A lower bound from overlapping impurity models for an acyclic C₁₄H₁₆ non-Kekulé diradical in the Hubbard model

The molecule is C₁₄H₁₆, with the SMILES [CH2]C([CH2])=CC(=CC=C)C=C(C=C)C=C. Its 14 carbons, numbered in that order, have one π orbital each, and the 13 bonds are 1–2–3, 4–5–6–7–8, 9–10–11–12, 13–14, 2–4, 5–9 and 10–13. The Hamiltonian is H = −t Σ hᵢⱼ + U Σ nᵢ↑nᵢ↓, where hᵢⱼ = Σσ (c†ᵢσ cⱼσ + h.c.) hops along a bond. Here t = 1 and U = 2, so energies are in units of t.

We bound E₀, the lowest energy of this finite lattice model with 14 π electrons, by writing H as small impurity models plus free electrons.

Bounds are rounded outwards (lower ones down, upper ones up). Gaps and their percentages come from the printed numbers.

The Hückel levels are ±2.180, ±1.853, ±1.580, ±1.082, ±1, ±0.383 and 0 (twice), so 14 free electrons leave an open shell, with two in the two orbitals at 0. The best determinant found, with Sᶻ = 1, gives −9.902 and a matrix-product state of bond dimension 320 gives E₀ ≤ −10.736. The difference, 0.834, serves as the correlation energy.

Let P be the spin-summed density matrix of free electrons at a temperature τ. For τ = 0.5, the best of seven tried for single atoms, the chemical potential is 0.00 and the occupations, each rounded from its full value, are 1.97, 1.95, 1.92, 1.79, 1.76, 1.37, 1.00 (×2), 0.63, 0.24, 0.21, 0.08, 0.05 and 0.03. In P, atom i is tied to just one other orbital, its bath fᵢ ∝ Σ Pᵢⱼcⱼ over j ≠ i. Since 2n↑n↓ = (n − 1)² + (n − 1), we take from H, for each atom, the two-orbital piece (nᵢ − 1)² − vΣσ(c†ᵢσfᵢσ + h.c.), with fᵢ normalized. What remains has no interaction, and the lowest energies of all the parts add up to a lower bound, although the fᵢ overlap. A piece's lowest energy is 0.5 − √(0.25 + 4v²). Below, fᵢ is row i of 100P, rounded and without its smallest entries, for the first of the equivalent atoms; v is tuned; and the slack is the piece's mean in the symmetry-averaged trial state less its bound.

atoms | fᵢ ∝ | v | energy ≥ | slack
1, 3 | 56c₂ − 8c₅ | 0.22 | −0.1661 | 0.108
2 | 56c₁ + 56c₃ + 48c₄ − 6c₆ − 6c₉ | 1.04 | −1.6393 | 0.075
4 | 51c₅ + 48c₂ − 8c₇ − 7c₁₀ | 0.33 | −0.3281 | 0.140
5 | 51c₄ + 50c₉ + 49c₆ − 10c₈ − 8c₁ − 8c₃ − 6c₁₁ − 6c₁₃ | 0.72 | −1.0244 | 0.075
6 | 55c₇ + 49c₅ − 7c₁₀ − 6c₂ | 0.33 | −0.3281 | 0.134
7 | 65c₈ + 55c₆ − 8c₄ − 8c₉ | 0.78 | −1.1382 | 0.057
8 | 65c₇ − 10c₅ | 0.27 | −0.2360 | 0.089
9 | 51c₁₀ + 50c₅ − 10c₁₂ − 10c₁₄ − 8c₇ − 6c₂ | 0.36 | −0.3766 | 0.095
10 | 51c₉ + 48c₁₁ + 48c₁₃ − 7c₄ − 7c₆ | 0.56 | −0.7266 | 0.105
11, 13 | 67c₁₂ + 48c₁₀ − 9c₁₄ − 6c₅ | 0.57 | −0.7449 | 0.045
12, 14 | 67c₁₁ − 10c₉ − 9c₁₃ | 0.43 | −0.4948 | 0.047

The 14 pieces add up to at least −8.6089. H's one-body matrix less theirs has eigenvalues e = ±0.9247, ±0.5274, ±0.2396, ±0.0433, ±0.0007, ±0.0005 and 0 (twice), and the remainder is Σ e(n − 1) over those orbitals. With 14 electrons Σ e(n − 1) is at least −3.473, so E₀ ≥ −3.473 − 8.6089 = −12.0819. The 14 pieces' slacks add up to 1.170, which is 87% of the 1.3459 between this and the upper bound.

With P unrounded, τ sets how far the baths reach. A piece can also be a bond with its baths (orthogonalized to it and each other), any one-body terms and tuned shares of U. Each bound is found and verified in about 0.2 s for atoms and 0.8 s for bonds, and gaps are shares of the correlation energy.

τ | neighbours' share of Σ Pᵢⱼ², i ≠ j | E₀ ≥ from 14 atoms | gap | E₀ ≥ from 13 bonds | gap
0.1 | 90% | −12.613 | 225% | −11.257 | 62%
0.2 | 93% | −12.362 | 195% | −11.247 | 61%
0.3 | 95% | −12.164 | 171% | −11.238 | 60%
0.5 | 97% | −12.085 | 162% | −11.174 | 53%
0.7 | 99% | −12.162 | 171% | −11.138 | 48%
1 | 99.5% | −12.284 | 186% | −11.153 | 50%
2 | >99.9% | −12.459 | 207% | −11.233 | 60%

At τ = 0.7, the 15 connected triples with their baths (up to six orbitals, 29 s) give E₀ ≥ −10.925, a gap of 23%. Without baths, the bounds and gaps are −16.157 (650%) for atoms, −14.132 (407%) for bonds, −12.332 (191%) for triples and −11.482 (89%) for connected sets of four. At best, −10.925 ≤ E₀ ≤ −10.736. At other U, the best of those temperatures give:

U | best determinant | E₀ ≤ | τ | E₀ ≥ from atoms | gap | τ | E₀ ≥ from bonds | gap
0.5 | −14.526 | −14.589 | 0.1 | −14.915 | 517% | 0.1 | −14.680 | 144%
1 | −12.916 | −13.165 | 0.2 | −13.873 | 284% | 0.1 | −13.378 | 86%
4 | −6.038 | −7.375 | 1 | −9.309 | 145% | 1 | −7.918 | 41%
8 | −3.191 | −4.229 | 2 | −5.915 | 162% | 2 | −4.666 | 42%